The order of the low levels of BeHe₂⁶⁺ (isosceles triangle with apex angle 90°, R = 1 bohr)

Two electrons move in the continuum around fixed nuclei: He(1) and He(2) are each a distance R from Be, at an angle of 90°, where R = 1. In atomic units Ĥ = h₁ + h₂ + 1/r₁₂, with h = −∇²/2 − 2/r_He(1) − 4/r_Be − 2/r_He(2). Energies omit the nuclear repulsion, 2·8/1 + 4/1.4142 ≈ 18.828. The point group is C2v, with He(1) at (0, 0.71, −0.35), Be at (0, 0, 0.35) and He(2) at (0, −0.71, −0.35). Levels are numbered 1¹A₁, 2¹A₁, … in each sector. How much of their order can be proved?

Bounds are rounded outwards (lower ones down, upper ones up). Gaps come from the printed numbers.

The states of h below −2.33 are counted by the eigenvalues above 1 of its Birman–Schwinger kernel. Expanding that in 1518 Sturmians, with a bound on the rest, shows that eigenvalue number 15 is at most 0.967, so there are only 14: 7×a₁ + 3×b₂ + 3×b₁ + a₂. Gaussian orbitals |i⟩ approximate those, and b₂ + 3×a₁ + a₂ + 2×b₁ more allow for correlation. Bounds on their residuals prove h ≥ Σ eᵢ|i⟩⟨i| − 2.33(1 − P), where P projects on all 21. These are the main ones used below, with their radius about the centre of charge, their mean inverse distance from each kind of centre (which shows where they sit) and their e:

orbital | √⟨r²⟩ | ⟨1/r_He(1)⟩ | ⟨1/r_Be⟩ | e
1a₁ | 0.534 | 1.05 | 3.92 | −12.084
2a₁ | 0.896 | 1.51 | 1.42 | −7.029
1b₂ | 0.952 | 1.56 | 1.13 | −6.744
1b₁ | 1.04 | 0.89 | 1.22 | −5.243
3a₁ | 1.3 | 0.75 | 1.19 | −4.595
2b₂ | 1.3 | 0.94 | 1.01 | −3.858
4a₁ | 1.5 | 0.90 | 0.76 | −3.637

Without repulsion a configuration has its bare energy, the sum of its e. A state with an electron outside P is only known to lie above −12.084 − 2.33 = −14.414, a ceiling on every bound from these orbitals. Bazley's projection restores part of the repulsion: by Cauchy–Schwarz, 1/r₁₂ is at least the operator that is (Q r₁₂ Q)⁻¹ on a set Q of configurations and 0 elsewhere, so that replacement lowers every level. Here Q holds all 441 products, and the true Ĥ in the same space gives upper bounds (12 s). Each gap is relative to the level's distance below the one-electron ion at −12.082.

level | leading configuration (uncertified) | its bare energy | lower | upper | gap
1¹A₁ | (1a₁)² 97% | −12.084 − 12.084 = −24.168 | −22.094 | −21.866 | 2.3%
1³A₁ | 1a₁ 2a₁ over 99% | −12.084 − 7.029 = −19.113 | −18.128 | −18.091 | 0.62%
2¹A₁ | 1a₁ 2a₁ 96% | −12.084 − 7.029 = −19.113 | −17.893 | −17.748 | 2.6%
1³B₂ | 1a₁ 1b₂ over 99% | −12.084 − 6.744 = −18.828 | −17.858 | −17.813 | 0.79%
1¹B₂ | 1a₁ 1b₂ 98% | −12.084 − 6.744 = −18.828 | −17.750 | −17.659 | 1.6%
1³B₁ | 1a₁ 1b₁ 98% | −12.084 − 5.243 = −17.327 | −16.325 | −16.296 | 0.69%
1¹B₁ | 1a₁ 1b₁ 96% | −12.084 − 5.243 = −17.327 | −16.207 | −16.144 | 1.6%
2³A₁ | 1a₁ 3a₁ 98% | −12.084 − 4.595 = −16.679 | −15.786 | −15.756 | 0.82%
3¹A₁ | 1a₁ 3a₁ 95% | −12.084 − 4.595 = −16.679 | −15.673 | −15.600 | 2.1%
2³B₂ | 1a₁ 2b₂ 99% | −12.084 − 3.858 = −15.942 | −15.106 | −15.036 | 2.4%
2¹B₂ | 1a₁ 2b₂ 96% | −12.084 − 3.858 = −15.942 | −15.063 | −14.961 | 3.5%
3³A₁ | 1a₁ 4a₁ 96% | −12.084 − 3.637 = −15.721 | −15.031 | −14.989 | 1.4%
4¹A₁ | 1a₁ 4a₁ 97% | −12.084 − 3.637 = −15.721 | −15.019 | −14.967 | 1.8%

The same calculation puts every other level at −14.746 or above, so exactly 7·1 + 6·3 = 25 states lie lower, counting each level's spin and spatial degeneracy. The proved order is 1¹A₁ < 1³A₁ < {2¹A₁, 1³B₂, 1¹B₂} < 1³B₁ < 1¹B₁ < 2³A₁ < 3¹A₁ < {2³B₂, 2¹B₂, 3³A₁, 4¹A₁}, with chains of overlapping enclosures in braces. Within braces, 1³B₂ lies below 1¹B₂; 2³B₂ lies below 3³A₁ and 4¹A₁.

Separate Temple–Lehmann bounds with correlated Gaussians narrow 1¹A₁ to [−21.8814521, −21.8814356], 1³A₁ to [−18.095342, −18.095222] and 1³B₂ to [−17.8177590, −17.8176818].

Where one configuration makes up at least half of both a triplet and a singlet of the same symmetry, the best of these enclosures test Hund's rule. The means are those of the pure configuration in each spin:

configuration | levels | ⟨r₁₂⟩ | ⟨1/r₁₂⟩ | singlet − triplet | lower level
1a₁ 2a₁ | 1³A₁, 2¹A₁ | 1.10, 0.994 | 1.04, 1.39 | [0.202222, 0.347342] | triplet
1a₁ 1b₂ | 1³B₂, 1¹B₂ | 1.11, 1.01 | 1.03, 1.22 | [0.0676818, 0.1587590] | triplet
1a₁ 1b₁ | 1³B₁, 1¹B₁ | 1.10, 1.01 | 1.07, 1.28 | [0.089, 0.181] | triplet
1a₁ 3a₁ | 2³A₁, 3¹A₁ | 1.24, 1.19 | 0.955, 1.16 | [0.083, 0.186] | triplet
1a₁ 2b₂ | 2³B₂, 2¹B₂ | 1.30, 1.27 | 0.922, 1.03 | [−0.027, 0.145] | undecided
1a₁ 4a₁ | 3³A₁, 4¹A₁ | 1.55, 1.54 | 0.753, 0.780 | [−0.030, 0.064] | undecided